The ground-state spin of V₁₇ as a ring of 17 with second-neighbour bonds

All 17 sites are V⁴⁺ (s = 1/2). H = Σ J Sᵢ·Sⱼ over 34 bonds (model values, cm⁻¹):
J = 60 on the path 1–2–…–17, 1–3, 1–16, 1–17, 2–4, 2–17, 3–5, 4–6, 5–7, 6–8, 7–9, 8–10, 9–11, 10–12, 11–13, 12–14, 13–15, 14–16, 15–17
Without diagonalizing, which total spin from 1/2 to 17/2 has the least energy E(S)? M is the total Sᶻ.

Bounds are rounded outwards (lower ones down, upper ones up) unless marked “about”. Differences and the percentage come from the printed bounds.

Lieb–Mattis fails on the loop 1–2–3–1, with its 3 antiferromagnetic bonds. A best collinear state turns 2, 3, 6, 7, 10, 11, 14, 15 down and frustrates 10 bonds, for an energy −510 + 2×150 = −210 and |M| = 1/2. Others tie with it at |M| = 3/2. A matrix-product state certifies E(1/2) ≤ −486.65. Any sector with a lower bound above that is out.

Split H − 195M into solvable pieces and their symmetry images, whose minima add up to a lower bound. S(A) sums the spins on the sites A, and a ⊗ b → c gives the sizes of two spins and of their sum. M′ is a piece's own M:
  30 S₁·S₃ − 30M′ is least at 1/2 ⊗ 1/2 → 0: 30×(−0.75) − 30×0 = −22.5 [17 images]
  15 S(1,2,3)² − 45M′ is least at spin 1/2: 15×0.75 − 45×(1/2) = −11.25 [17 images]
Bonds in several pieces get their full J: 2×30 = 60 on 1–2, 1–3 (and bonds equivalent by symmetry). The pieces' fields total 3×45 + 2×30 = 195 on every site. Subtract the squares' s(s+1) terms, 573.75. The sum is −17×22.5 − 17×11.25 − 573.75 = −1147.5, so at M = S, E(S) ≥ −1147.5 + 195S. That reaches −486.65 at S ≈ 3.39, and excludes S ≥ 7/2.

A moment bound minimizes ⟨H⟩ requiring only ⟨O†O⟩ ≥ 0 for spin polynomials O of a given degree (at degree 3, scalars and vectors on connected sites), and that S² acts as S(S+1) in the moments used. Optimality adds two facts about a sector's lowest state: ⟨[H, Sᵢ·Sⱼ×Sₖ]⟩ = 0, and ⟨[O, [H, O]]⟩ ≥ 0 for O = Σ c Sᵢ·Sⱼ. Certified bounds on E(S) (costs are for S = 1/2), with a dash where one wasn't run:
S | multiplets | degree 1 (8 moments, <0.1 s) ≥ | degree 2 (260, 0.3 s) ≥ | + optimality (260, 0.6 s) ≥ | + degree 3 (930, 3 s) ≥ | trial ≤
1/2 | 4862 | −851.50 | −511.37 | −508.40 | −496.54 | −486.65
3/2 | 7072 | −818.43 | −482.72 | −476.23 | −463.74 | −444.99
5/2 | 6188 | −763.30 | −420.95 | – | – | –
7/2 | 3808 | −686.12 | −326.44 | – | – | –
The spins not listed are already excluded.

Degree 1 removes none; degree 2 removes S = 3/2 and 5/2. E(1/2) is enclosed to 9.89 cm⁻¹ (2.0% of 486.65). So the ground state has S = 1/2. The lowest level of another spin lies between −463.74 + 486.65 = 22.91 and −444.99 + 496.54 = 51.55 cm⁻¹ higher. In H − hM, no higher spin crosses before h = 22.91 cm⁻¹, about 25 T at g = 2 (0.9337 cm⁻¹ per tesla).

Uncertified, symmetrized ⟨Sᵢ·Sⱼ⟩ at S = 1/2 in the last relaxation (trial state in brackets), for one bond of each symmetry class: −0.13 (−0.13) on 1–2, −0.36 (−0.34) on 1–3.